Delsarte–Yudin bounds for 35 particles on a circle with the flat-topped repulsion exp(−(r/0.8)³)

N = 35 classical particles lie on the unit circle in ℝ², and r is the chord between two. The energy E sums exp(−(r/0.8)³) over all 595 pairs, and E₀ is its minimum. Particles may coincide.

Bounds are rounded outwards (lower ones down, upper ones up). Gaps and the slack on the trial come from the printed bounds, and shares of the slack are rounded so that they add up.

Write exp(−(r/0.8)³) as f(t), with t = x·y = 1 − r²/2. For a pair at the angle θ put P_k(t) = cos kθ. By the addition theorem, each structure factor S_k = 1 + (2/35) Σ_pairs P_k(t) is a sum of squares. For h = Σ c_k P_k,
E = 612.5 c₀ − 17.5 h(1) + Σ_pairs (f − h) + 17.5 Σ_(k≥1) c_k S_k,
so E₀ ≥ 612.5 c₀ − 17.5 h(1) if h ≤ f and c₁, c₂, … ≥ 0. Numerically f = 0.235 + 0.411 P₁ + 0.270 P₂ + 0.121 P₃ + 0.0222 P₄ − 0.0176 P₅ − 0.0207 P₆ − 0.0121 P₇ + … The negative P₅ term rules out h = f.

Linear programs find h, and interval arithmetic proves h ≤ f. The dual optimum (uncertified) gives a particle w partners at each contact point t, and its first negative S_k shows the least degree worth trying next.
degree | t (w) with w ≥ 0.01 | f(t) | lower bound | next S_k ≤ −0.002 (k ≤ 35) | seconds
1 | −0.029 (34) | 0.003 | 1 | S₂ = −33 | 0.04
2 | −1 (11.5), 0.47 (22.5) | 2×10⁻⁷, 0.119 | 46.5 | S₃ = −33 | 0.06
3 | −0.733 (16.6), 0.572 (14.6), 1 (2.8) | 3×10⁻⁶, 0.213, 1 | 103.4 | S₄ = −24 | 0.07
4 | −1 (5.3), −0.561 (11.3), 0.446 (12.2), 1 (5.2) | 2×10⁻⁷, 2×10⁻⁵, 0.102, 1 | 113.171 | S₇ = −7.6 | 0.07
7 | −0.979 (6.1), −0.528 (10.7), 0.456 (12), 1 (5.2) | 2×10⁻⁷, 3×10⁻⁵, 0.109, 1 | 113.304 | S₈ = −6.6 | 0.08
9 | −0.994 (5.8), −0.537 (10.3), −0.27 (1.3), 0.485 (11.7), 1 (5) | 2×10⁻⁷, 3×10⁻⁵, 0.0004, 0.13, 1 | 113.522 | S₁₀ = −2.8 | 0.07
12 | −1 (5.8), −0.5 (11.7), 0.5 (11.7), 1 (4.8) | 2×10⁻⁷, 4×10⁻⁵, 0.142, 1 | 113.548 | – | 0.08

The best of 300 descents puts the particles on 6 sites, to within r = 0.02: 5 sites holding 6 and 1 site holding 5. Pairs of sites lie at t = −1 (×1), −0.999 (×2), −0.529 (×3), −0.485 (×2), −0.440 (×1), 0.485 (×4), 0.529 (×2). Its S_k start 0.0063, 0.011, 0.026, 0.077, 0.39, 34, 0.19. Its verified energy gives 113.548 ≤ E₀ ≤ 113.794. Random positions average 139.88, so the correlation energy (the amount that the upper bound saves) is 26.09. Relative to the correlation energy, the gap is 432% at degree 1, 258% at 2, 40% at 3, 2.4% at 4, 1.9% at 7, 1.0% at 9 and 0.94% at 12.

A short certificate is exactly
h = 0.21387 + 0.376 P₁ + 0.2496 P₂ + 0.1176 P₃ + 0.0319 P₄ + 0.0046 P₇ + 0.0046 P₈ + 0.0018 P₉,
with h ≤ f proved on 28 subintervals. It has h(1) = 0.99997 against f(1) = 1, so E₀ ≥ 113.495. Its slack on the trial is 0.299. From unrounded values, the S_k supply 68.3% of that, including S₁ (14.0%), S₂ (16.5%), S₃ (17.9%), S₄ (14.3%) and S₇ (5.1%). The table shares out the rest, assigning the trial's pairs to the nearest local minimum of f − h.
t | P₁, P₂, P₃, P₄, P₇, P₈, P₉ | f | h | pairs | share of slack
−0.996 | −0.996, 0.984, −0.964, 0.937, −0.81, 0.755, −0.693 | 2×10⁻⁷ | −0.00002 | 102 | 1.0%
−0.539 | −0.539, −0.419, 0.991, −0.649, −0.747, −0.158, 0.917 | 0.00003 | −0.00008 | 204 | 8.3%
−0.266 | −0.266, −0.858, 0.723, 0.474, 0.951, −0.551, −0.658 | 0.00038 | 0.00034 | 0 | 0%
0.486 | 0.486, −0.528, −0.999, −0.443, 0.399, −0.607, −0.99 | 0.13059 | 0.13058 | 204 | 21.6%
1 | 1, 1, 1, 1, 1, 1, 1 | 1.00000 | 0.99997 | 85 | 0.8%

The same h gives E₀ ≥ 0.106935N² − 0.499985N for every N.
N | lower | trial's sites × occupancy | upper
33 | 99.952 | 3×6 + 3×5 | 100.425
34 | 106.617 | 4×6 + 2×5 | 107.034
35 | 113.495 | 5×6 + 1×5 | 113.794
36 | 120.5883 | 6×6 | 120.6438
37 | 127.894 | 1×7 + 5×6 | 128.227

Must particles come close? If all pairs have r ≥ r₀, h ≤ f is only needed there, and degree 35 gives E ≥ 113.635 for r₀ = 0.02 and E ≥ 114.077 for r₀ = 0.05. The last exceeds the upper bound, so every ground state has a pair with r < 0.05.